An exciton in one subband of a thick well in a magnetic field

The attraction v is the mean of 1/√(r² + z²) over a Gaussian separation z with standard deviation w = 0.1. In excitonic units the relative motion in the continuum plane has H = −½∇² + V, with V = −v + 0.125r² for equal masses and zero pseudomomentum in a field B = 1. Enclose E, the lowest level with angular momentum m = 0.

Bounds are rounded outwards (lower ones down, upper ones up), and coefficients so as to lower each tangent and raise the parabola. Gaps and percentages come from the printed numbers.

Near 0, v ≈ 7.979 ln(0.2119/r), and far out v ≈ 1/r − 0.005/r³. Since V ≥ −1/r, the Coulomb level with no nodes, n = 1/2, gives E ≥ −1²/(2·0.5²) = −2. V is convex in 1/r, so it lies above its tangent at r = 0.29, −0.247 − 0.8772/r. Hence E ≥ −0.247 − 0.8772²/(2·0.5²) ≥ −1.786. V is concave in r², so it lies below the parabola −1.725 + 0.896r² that touches at r = 0.86. Its frequency is ω = √1.792, so E ≤ −1.725 + ω ≤ −0.386.

The positive function ψ = (r + 0.091)^(0.1456) exp(−1.79r) has
  Hψ/ψ = V − 1.60205 + 0.095/r + 1.060624/(r + 0.091) + 0.06220032/(r + 0.091)².
Interval arithmetic shows that this exceeds −1.39 everywhere, so by Barta's theorem E does too.
Some values, each from the unrounded v:
r | r·v | V | tangent | parabola | Hψ/ψ
0.02 | 0.380 | −19.0 | −44.1 | −1.72 | −1.27
0.06 | 0.663 | −11.0 | −14.9 | −1.72 | −1.31
0.2 | 0.913 | −4.56 | −4.63 | −1.69 | −1.31
0.3 | 0.954 | −3.17 | −3.17 | −1.64 | −1.34
0.5 | 0.982 | −1.93 | −2.00 | −1.50 | −1.37
0.6 | 0.987 | −1.60 | −1.71 | −1.40 | −1.38
0.9 | 0.994 | −1.00 | −1.22 | −0.999 | −1.37
2 | 0.999 | 6.22e-4 | −0.686 | 1.86 | −1.03
3 | 0.999 | 0.792 | −0.539 | 6.34 | −0.429

Temple's E ≥ ⟨H⟩ − variance/(ρ − ⟨H⟩) needs a floor ρ under all but one level of m = 0. The tangent at r = 1.3, with n = 3/2, gives 0.629 − 1.541²/(2·1.5²) ≥ 0.101. That is used as ρ. The trial φ = (1 + 2.8r)exp(−2.8r) has Hφ = (7.84 − 10.976r)exp(−2.8r) + Vφ, so ⟨H⟩ ≈ 1.307 − 2.665 + 0.053 = −1.305, the first term being kinetic, with variance 0.989. Subtracting 0.989/1.41 gives E ≥ −2.01.

Lehmann's and Ritz's bounds from (1 + αr)exp(−αr), with a geometric sequence of α chosen afresh in each row. The moments (uncertified) are Ritz's, and the variance is that of the mixture with the highest Temple bound. Gaps are relative to the last ⟨v⟩.
functions | first α | ratio | ⟨r⟩ | ⟨v⟩ | variance | lower | upper | gap/⟨v⟩ | seconds, given the α
1 | 2.8 | – | 0.556 | 2.66 | 0.99 | −2.01 | −1.30 | 0.28 | 0.05
2 | 2.3 | 3 | 0.625 | 2.54 | 0.15 | −1.44 | −1.33 | 0.043 | 0.03
3 | 2.3 | 3 | 0.625 | 2.53 | 0.027 | −1.351 | −1.332 | 0.0074 | 0.04
5 | 2 | 2 | 0.621 | 2.56 | 0.020 | −1.342 | −1.331 | 0.0043 | 0.05
8 | 0.09 | 3 | 0.606 | 2.58 | 0.0024 | −1.3357 | −1.3341 | 6.2e-4 | 0.07
12 | 1 | 1.5 | 0.609 | 2.57 | 5.8e-4 | −1.33474 | −1.33433 | 1.6e-4 | 0.09
17 | 1 | 1.5 | 0.609 | 2.57 | 1.5e-5 | −1.334345 | −1.334334 | 4.3e-6 | 0.2

So −1.334345 ≤ E ≤ −1.334334. Half of the variance comes from r < 0.035 with one function, and from r < 0.0017 with 17. Relative to ⟨v⟩, the earlier lower bounds fall short of the best upper one by 26% (Coulomb), 18% (tangent) and 2.2% (Barta).

Varying B:
B | tangent | parabola | lower | upper
0.35 | −1.795 | −0.478 | −1.3960 | −1.3958
0.7 | −1.792 | −0.437 | −1.3693 | −1.3690
1 | −1.786 | −0.386 | −1.3344 | −1.3343
1.4 | −1.777 | −0.301 | −1.2745 | −1.2740
2.8 | −1.719 | 0.078 | −0.9775 | −0.9769